When does a star of 10 + 10 relativistic bosons with masses 1 and 4 collapse?

In the 3D continuum, H = Σ √(pᵢ² + mᵢ²) − GΣ mᵢmⱼ/rᵢⱼ, with ħ = c = 1. The bosons are 10 of mass 1 (A) and 10 of mass 4 (B). Bound G*, the coupling beyond which H has no lower bound.

Final and intermediate bounds are rounded outwards (lower ones down, upper ones up), with each t rounded up. Gaps come from the printed bounds.

1. Sharing out the pairs. By Kato's inequality, √(p² + m²) ≥ |p| ≥ 2/(πr) about any point. Split each pair's attraction between its two ends, and call a particle's total its load. Then H ≥ 0 if G times every load is at most 2/π. In units of G, the strengths total 45 for AA, 720 for BB and 400 for AB.
Split evenly, each A carries (45 + 0.5·400)/10 = 24.5 and B carries (720 + 0.5·400)/10 = 92. So G* ≥ 2/(π·92) ≥ 0.00691.
If A takes all of AB, each A carries (45 + 400)/10 = 44.5 and B carries (720)/10 = 72. So G* ≥ 2/(π·72) ≥ 0.00884.

2. A collapsing state. √(p² + m²) ≤ |p| + m, and e^(−ar) has ⟨|p|⟩ = 8a/(3π). Clouds from e^(−ar) and e^(−br) have ⟨1/r₁₂⟩ = ab(a² + 3ab + b²)/(a + b)³, which is 5a/8 at a = b. Put A in a state so wide that only its rest mass counts and B in e^(−λr). The kinetic energy is at most the rest mass plus 80λ/(3π). The attraction is Gλ times 720·5·1/8 = 450. If that wins, ⟨H⟩ → −∞ as λ grows, so G* ≤ 80/(3π·450) ≤ 0.01887.

Result: 0.00884 ≤ G* ≤ 0.01887. Relative to the upper bound, 0.01887, the gaps are 63.4% (even split) and 53.2% (tuned split).

Below collapse, use √(p² + m²) ≥ t|p| + m√(1 − t²) with t ≥ πG·load/2, so that t|p| cancels each load. From above, ⟨√(p² + m²)⟩ ≤ √(⟨p²⟩ + m²). At G = 0.006, t = 0.420, 0.679 puts the lowest energy above 10·√(1 − 0.420²) + 40·√(1 − 0.679²) ≥ 38.44. Step 2's state at λ = 1.1 puts it below 10 + 10·√(1.1² + 4²) − 0.006·1.1·450 ≤ 48.52, against the rest mass 50.

Second case. The bosons are 10 of mass 2 (A) and 10 of mass 3 (B).

1. Sharing out the pairs. In units of G, the strengths total 180 for AA, 405 for BB and 600 for AB.
Split evenly, each A carries (180 + 0.5·600)/10 = 48 and B carries (405 + 0.5·600)/10 = 70.5. So G* ≥ 2/(π·70.5) ≥ 0.00903.
If A takes 0.69 of AB, each A carries (180 + 0.69·600)/10 = 59.4 and B carries (405 + 0.31·600)/10 = 59.1. So G* ≥ 2/(π·59.4) ≥ 0.01071.

2. A collapsing state. Put A in e^(−3λr) and B in e^(−4λr). The kinetic energy is at most the rest mass plus 560λ/(3π). The attraction is Gλ times 180·5·3/8 + 405·5·4/8 + 600·3·4·(3² + 3·3·4 + 4²)/7³ ≥ 2630.4. If that wins, ⟨H⟩ → −∞ as λ grows, so G* ≤ 560/(3π·2630.4) ≤ 0.02259.

Result: 0.01071 ≤ G* ≤ 0.02259. Relative to the upper bound, 0.02259, the gaps are 60.0% (even split) and 52.6% (tuned split).

At G = 0.008, t = 0.747, 0.743 puts the lowest energy above 20·√(1 − 0.747²) + 30·√(1 − 0.743²) ≥ 33.37. Step 2's state at λ = 0.22 puts it below 10·√(0.66² + 2²) + 10·√(0.88² + 3²) − 0.008·0.22·2630.4 ≤ 47.70, against the rest mass 50.

Third case. The bosons are 10 of mass 3 (A) and 10 of mass 10 (B).

1. Sharing out the pairs. In units of G, the strengths total 405 for AA, 4500 for BB and 3000 for AB.
Split evenly, each A carries (405 + 0.5·3000)/10 = 190.5 and B carries (4500 + 0.5·3000)/10 = 600. So G* ≥ 2/(π·600) ≥ 0.001061.
If A takes all of AB, each A carries (405 + 3000)/10 = 340.5 and B carries (4500)/10 = 450. So G* ≥ 2/(π·450) ≥ 0.001414.

2. A collapsing state. Put A in e^(−λr) and B in e^(−5λr). The kinetic energy is at most the rest mass plus 480λ/(3π). The attraction is Gλ times 405·5·1/8 + 4500·5·5/8 + 3000·5·(1² + 3·5 + 5²)/6³ ≥ 17162. If that wins, ⟨H⟩ → −∞ as λ grows, so G* ≤ 480/(3π·17162) ≤ 0.002968.

Result: 0.001414 ≤ G* ≤ 0.002968. Relative to the upper bound, 0.002968, the gaps are 64.3% (even split) and 52.4% (tuned split).

At G = 0.001, t = 0.535, 0.707 puts the lowest energy above 30·√(1 − 0.535²) + 100·√(1 − 0.707²) ≥ 96.06. Step 2's state at λ = 0.63 puts it below 10·√(0.63² + 3²) + 10·√(3.15² + 10²) − 0.001·0.63·17162 ≤ 124.69, against the rest mass 130.